A Peierls distortion of the Hubbard model on the ladder with unequal legs at n = 1

Spin-½ electrons move on an infinite one-dimensional lattice with sites A, B, C and D in each cell. Each cell's bonds, with the far end's cell offset in brackets, are of three types:
  α (one leg): A–C, C–A(1), with t = 1
  β (the other leg): B–D, D–B(1), with t = 0.8
  γ (rungs): A–B, C–D, with t = 0.5
Each site has three bonds.

  H = −Σ_bonds t T_ij + Σ_sites (U/2) q_i²,

with T_ij = Σ_σ (c†_iσ c_jσ + h.c.) and q_i = n_i − 1. Here U = 12. There is n = 1 electron per site, and e is the ground-state energy per site. A static distortion multiplies t by 1 + u on A–C, and by 1 − u on C–A(1), at an elastic cost Ku² per site, with |u| ≤ 1. For which K does the minimum of Φ = e(u) + Ku² provably lie at u ≠ 0, and where?

Bounds on e, Φ and |u| are rounded outwards (lower ones down, upper ones up), and the limits on K down. Gaps come from the printed numbers.

Lower bounds come from Anderson's argument. In a symmetry-averaged state equivalent terms have equal means, so one cell of H has the same mean as any cluster operator h with the same total coefficient for each type of term. That mean is at least the lowest level of h over all particle numbers, or the sum of these if several clusters share h. The equivalent sites are A ~ C and B ~ D. At u ≠ 0 only the symmetries that keep the distortion count, so some types split. The coefficients are optimized on the sites A0 C0 D0 A1 (I) and B0 C0 D0 B1 (II), and then on A0 B0 C0 D0 A1 B1 C1 D1, there with T_ij and S_i·S_j allowed on further pairs (S_i the spin at i), in 6 s a point. Sites are named by position, so B1 is site B of cell 1. Upper bounds are from matrix-product states of bond dimension up to 56. The gap between the two is given relative to the energy 0.1986 that the undistorted trial state gains over uncorrelated sites, filled at random so as to minimize just the on-site terms. These have energy 0.

At u = 0, with sites numbered from 1 as listed, the coefficients on four sites round to
  h on I = −2(T_12 + T_24)/2 − 0.5 T_23 + 1.67(q_1² + q_4²)/2 + 10.35 q_2² − 0.02 q_3².
  h on II = −1.6(T_13 + T_34)/2 − 0.5 T_23 − 0.02 q_2² + 1.56(q_1² + q_4²)/2 + 10.46 q_3².
With 0, 1, 2, … electrons the lowest levels are about 12.00, 1.42, 0.07, −0.619, −0.615, −0.619, 0.07, 1.42, 12.00 on I; 12.00, 1.39, 0.26, −0.412, −0.411, −0.412, 0.26, 1.39, 12.00 on II. The proved minima give e ≥ [−0.6190 − 0.4125]/4 ≥ −0.2579. A separate certificate, not shown, has less rounded coefficients, and its own minima over all particle numbers give −0.2564.

At u = 0.5, the coefficients on four sites round to
  h on I = −1.5 T_12 − 0.5 T_24 − 0.55 T_23 + 2.35 q_1² + 9.66 q_2².
  h on II = −0.8 T_13 − 0.8 T_34 − 0.45 T_23 − 0.01 q_2² + 0.76 q_1² + 10.48 q_3² + 0.76 q_4².
The levels are about 12.01, 2.00, −0.785, −0.801, −0.801, −0.801, −0.785, 2.00, 12.01 on I; 11.99, 1.36, 0.26, −0.395, −0.399, −0.395, 0.26, 1.36, 11.99 on II. The proved minima give e ≥ [−0.8015 − 0.3987]/4 ≥ −0.3001. A separate certificate with less rounded coefficients gives −0.3000.

The table's other lower bounds, including all those on 8 sites, come from separate certificates that are not shown. Unless stated otherwise, what follows uses the better lower bound in each row.
u | lower bound, 4 sites | lower bound, 8 sites | upper bound | gap
0 | −0.2564 | −0.2183 | −0.1986 | 9.9%
0.1 | −0.2581 | −0.2214 | – | –
0.2 | −0.2634 | −0.2298 | −0.2151 | 7.4%
0.3 | −0.2720 | −0.2423 | −0.2296 | 6.4%
0.4 | −0.2844 | −0.2579 | −0.2466 | 5.7%
0.5 | −0.3000 | −0.2759 | −0.2656 | 5.2%
0.6 | −0.3185 | −0.2959 | −0.2864 | 4.8%
0.8 | −0.3623 | −0.3412 | −0.3329 | 4.2%
1 | −0.4140 | −0.3930 | – | –

The lattice distorts if some trial state has Φ below the lower bound at u = 0:
  u = 0.2: −0.2151 is too high
  u = 0.3: (−0.2183 + 0.2296)/0.3² proves it for K < 0.125
  u = 0.4: (−0.2183 + 0.2466)/0.4² proves it for K < 0.176
  u = 0.5: (−0.2183 + 0.2656)/0.5² proves it for K < 0.189
  u = 0.6: (−0.2183 + 0.2864)/0.6² proves it for K < 0.189
  u = 0.8: (−0.2183 + 0.3329)/0.8² proves it for K < 0.179
So u ≠ 0 for every K < 0.189. The bound from four sites would reach K < 0.119. If the trial energy at u = 0 were exact, the limit would be 0.412.

A symmetry reverses u, and e is concave in u since H is linear in it. So between grid points e lies above the chords of the lower bounds. At K = 0.15 the best trial state has Φ ≤ −0.3329 + 0.15 × 0.8² ≤ −0.2369.
range of u | slope of the chord | Φ is at least | verdict
0 to 0.1 | −0.031 | −0.2199 | excluded
0.1 to 0.2 | −0.084 | −0.2238 | excluded
0.2 to 0.3 | −0.125 | −0.2288 | excluded
0.3 to 0.4 | −0.156 | −0.2339 | excluded
0.4 to 0.5 | −0.18 | −0.2384 | possible
0.5 to 0.6 | −0.2 | −0.2419 | possible
0.6 to 0.8 | −0.2265 | −0.2456 | possible
0.8 to 1 | −0.259 | −0.2459 | possible
Solving for the crossings, and rounding outwards, leaves 0.45 ≤ |u| ≤ 1.

At K = 0.1, u = 0.8 gives Φ ≤ −0.2689, which leaves 0.69 ≤ |u| ≤ 1. At K = 0.3, u = 0.2 gives Φ ≤ −0.2031, which leaves |u| ≤ 0.49. At K = 0.9, u = 0 gives Φ ≤ −0.1986, which leaves |u| ≤ 0.19.